Weighted clusters for the spin-1/2 Heisenberg model on the pendant-spin prismatic pentagonal lattice, J = (1, 1, 1, 1, 1)

Spins 1/2 sit on the infinite prismatic pentagonal lattice with one extra site hanging from every site. Its 2D cell has six sites (A, B1, B2, C1, C2, D), and B2(−1,0) is B2 shifted by (−1,0) cells. Each cell's eight bonds form five symmetry classes:
class 1, J₁ = 1: B1–B2, B1–B2(−1,0) (making chains)
class 2, J₂ = 1: A–B1, A–B2(0,−1) (making three-site paths)
class 3, J₃ = 1: A–A(1,0) (making chains)
class 4, J₄ = 1: B1–C1, B2–C2 (to the pendant sites, making dimers)
class 5, J₅ = 1: A–D (to the pendant sites, making dimers)
H = Σ J Sᵢ·Sⱼ counts each bond once, with ħ = 1. Bound the ground-state energy per site, e.

Bounds are rounded outwards (lower ones down, upper ones up). Unless stated otherwise, gaps and percentages come from the printed numbers.

Let c₁, c₂, c₃, c₄, c₅ be the means of ⟨S·S⟩ over each class. Then e = (1/3)c₁ + (1/3)c₂ + (1/6)c₃ + (1/3)c₄ + (1/6)c₅. Adding angular momenta shows c₂ + c₄ ≥ −1 on a two-arm star (B1, A, C1), 2c₂ + c₅ ≥ −5/4 on a three-arm star (A, B1, D, B2(0,−1)), 2c₃ + c₅ ≥ −5/4 on a three-arm star (A, D, A(1,0), A(−1,0)) and 2c₁ + c₄ ≥ −5/4 on a three-arm star (B1, B2, C1, B2(−1,0)). Multiplying by 1/6, 1/12, 1/12 and 1/6 and summing gives e ≥ −0.5834.

Any state bounds e from above. These repeat a unit along the given cell vectors, perhaps with commuting or disjoint gates on top, so that interval arithmetic can evaluate them on the infinite lattice.
optimized unit | repeated by | e ≤
24 unentangled spins | (2,0) (0,2) | −0.2845
24 spins with 32 commuting gates exp(−iθSᶻSᶻ), one a bond, in local axes | (2,0) (0,2) | −0.4118
one 16-site and one 8-site cluster | (2,0) (1,−2) | −0.4283
one 12-site cluster joined by two 4-site gates | (2,0) (1,−1) | −0.4469

For Anderson's cluster bound, spread one cell's total couplings, 2 for c₁, 2 for c₂, 1 for c₃, 2 for c₄ and 1 for c₅, over the matching terms in a cluster, to make an operator W. Averaged over its symmetry copies, ⟨W⟩ = 6e in the ground state, so e ≥ λ/6 for its lowest eigenvalue λ. The weights can be tuned, and other terms added with weights that cancel over equivalent places, since neither changes that average. These are five of 38 clusters tried with tuned weights, each the best trade-off of bound and simplicity in its size range, except III, picked as a weaker contrast:
I, B1 with its four neighbours and five further sites: B1, C1, A, D, B2, B2(−1,0), B1(1,0), B1(−1,0), A(1,0), A(−1,0)
II, B1 with its four neighbours and seven further sites: B1, C1, A, D, B2, B2(−1,0), B1(1,0), B1(−1,0), A(1,0), A(−1,0), C2, C2(−1,0)
III, A with its five neighbours and six further sites: A, D, B1, B2(0,−1), A(1,0), A(−1,0), C1, C2(0,−1), B2, B1(0,−1), B2(−1,0), B1(1,−1)
IV, B1 with its four neighbours and eight further sites: B1, C1, A, D, B2(0,−1), B2, B2(−1,0), B1(1,0), B1(−1,0), A(1,0), A(−1,0), C2, C2(−1,0)
V, A with its five neighbours and ten further sites: A, D, B1, B2(0,−1), A(1,0), A(−1,0), C1, C2(0,−1), B2, B1(0,−1), B2(−1,0), B1(1,−1), B1(1,0), B1(−1,0), B2(1,−1), B2(−1,−1)

The table has certified lower bounds on e, with the number of free weights in brackets. The gap is from a row's best bound to the best trial state's energy, relative to that energy's magnitude, 0.4469.
cluster | sites | bonds by class | equal weights | tuned weights | added pair terms | added four-site terms | gap | seconds
I | 10 | 4+3+2+1+1 | −0.5987 | −0.5016 (2) | −0.4828 (5) | −0.4826 (11) | 8.0% | 0.2
II | 12 | 4+3+2+3+1 | −0.5868 | −0.4922 (3) | −0.4791 (10) | not run | 7.2% | 0.5
III | 12 | 4+2+2+2+1 | −0.4995 | none free | −0.4764 (1) | none free | 6.6% | 0.2
IV | 13 | 4+4+2+3+1 | −0.5550 | −0.4832 (4) | −0.4689 (13) | not run | 4.9% | 1
V | 16 | 8+6+2+2+1 | −0.5835 | −0.4875 (2) | −0.4706 (7) | not run | 5.3% | 15
On IV, tuned weights close 66% of the gap from −0.5550 and added pair terms 13%. The 13 sites of IV beat the 16 of V by 0.0017.

Number the sites of IV from 1 to 13. Each row's terms share its weight evenly.
for | terms | equal weight | mean in a ground state of that W | tuned weight
c₁ | 1–6, 1–7 | 1 | −0.152 | 1.65
c₁ | 6–8, 7–9 | 1 | −0.199 | 0.35
c₂ | 1–3 | 0.5 | −0.099 | 1.42
c₂ | 3–5 | 0.5 | −0.251 | 0.44
c₂ | 8–10, 9–11 | 1 | −0.674 | 0.14
c₃ | 3–10, 3–11 | 1 | −0.150 | 1
c₄ | 1–2 | 2/3 | −0.680 | 1.51
c₄ | 6–12, 7–13 | 4/3 | −0.676 | 0.49
c₅ | 3–4 | 1 | −0.624 | 1
Equal weights let c₂ be −0.674 on 8–10 but −0.099 on the equivalent 1–3. Tuning gives these two terms the weights 0.070 and 1.4, and both means become −0.254 in a mixture of the tuned W's lowest states. For total Sᶻ = 1/2, 3/2, 5/2, 7/2, 9/2, W's lowest levels are −2.8996, −2.8985, −2.8964, −2.5889, −2.2229, and no other sector goes below the least of them. With these rounded weights, interval Cholesky factorization proves W ≥ −2.8997, so e ≥ −0.4833. The table's −0.4832 comes from a separate certificate, with the weights tuned to seven decimals.

That optimum still tells apart operators that the lattice makes equivalent. Added terms equalize the sets (a), (b) and (c) in turn, each the best of up to four tried, using four of the nine further free weights.
set | added terms | mean just before its turn | weight
(a) | S·S on 1–10, 1–11 | 0.098 | −0.04
(a) | S·S on 3–8, 3–9 | 0.059 | −0.2
(a) | S·S on 5–10, 5–11 | 0.235 | 0.24
(b) | S·S on 1–8, 1–9 | 0.026 | −0.26
(b) | S·S on 6–7 | 0.136 | 0.26
(c) | S·S on 3–6, 3–7 | 0.094 | 0.22
(c) | S·S on 6–10, 7–11 | −0.042 | −0.22
The nine earlier weights are now 1.95, 0.05, 1.49, 0.54, −0.03, 1, 1.81, 0.19, 1. With this rounding, W ≥ −2.8266, so e ≥ −0.4711, a gain of 0.0122. With unrounded weights, the three steps bring 53.7%, 23.5% and 22.8% of the gain. The table's −0.4689 comes from a separate certificate, with all 13 free weights tuned to seven decimals.

The best lower bound is the table's entry for IV with added pair terms, whose certificate isn't printed. So −0.4689 ≤ e ≤ −0.4469, which is 0.1624 to 0.1844 below the unentangled state's −0.2845. Diagonalizing 18 sites with periods (2,−1) (1,1) gives an uncertified −0.4578.
uncertified mean | optimum of cluster IV | best trial state | difference × coefficient in e
c₁ | −0.2115 | −0.1744 | 0.0124
c₂ | −0.2124 | −0.1749 | 0.0125
c₃ | −0.2232 | −0.0920 | 0.0219
c₄ | −0.5963 | −0.6324 | −0.0120
c₅ | −0.5495 | −0.6260 | −0.0128
The last column adds up to 0.0220, which is cluster IV's gap.

Retuning cluster IV, without added terms, at other values of J₃ gives these bounds, beside some of its uncertified means:
J₃ | e ≥ | c₃
0.25 | −0.4615 | −0.07
0.5 | −0.4661 | −0.15
0.75 | −0.4735 | −0.21
1.25 | −0.4948 | −0.30
1.5 | −0.5081 | −0.33
2 | −0.5381 | −0.38
Used as a trial state at another J₃, the original ground state has energy e + ((1/6)c₃)(J₃ − 1), which can't be below that row's bound. Since e ≤ −0.4469, J₃ = 2 gives c₃ ≥ (−0.5381 + 0.4469)/(1/6) ≥ −0.548 and J₃ = 0.25 gives c₃ ≤ (−0.4615 + 0.4469)/(−0.125) ≤ 0.117.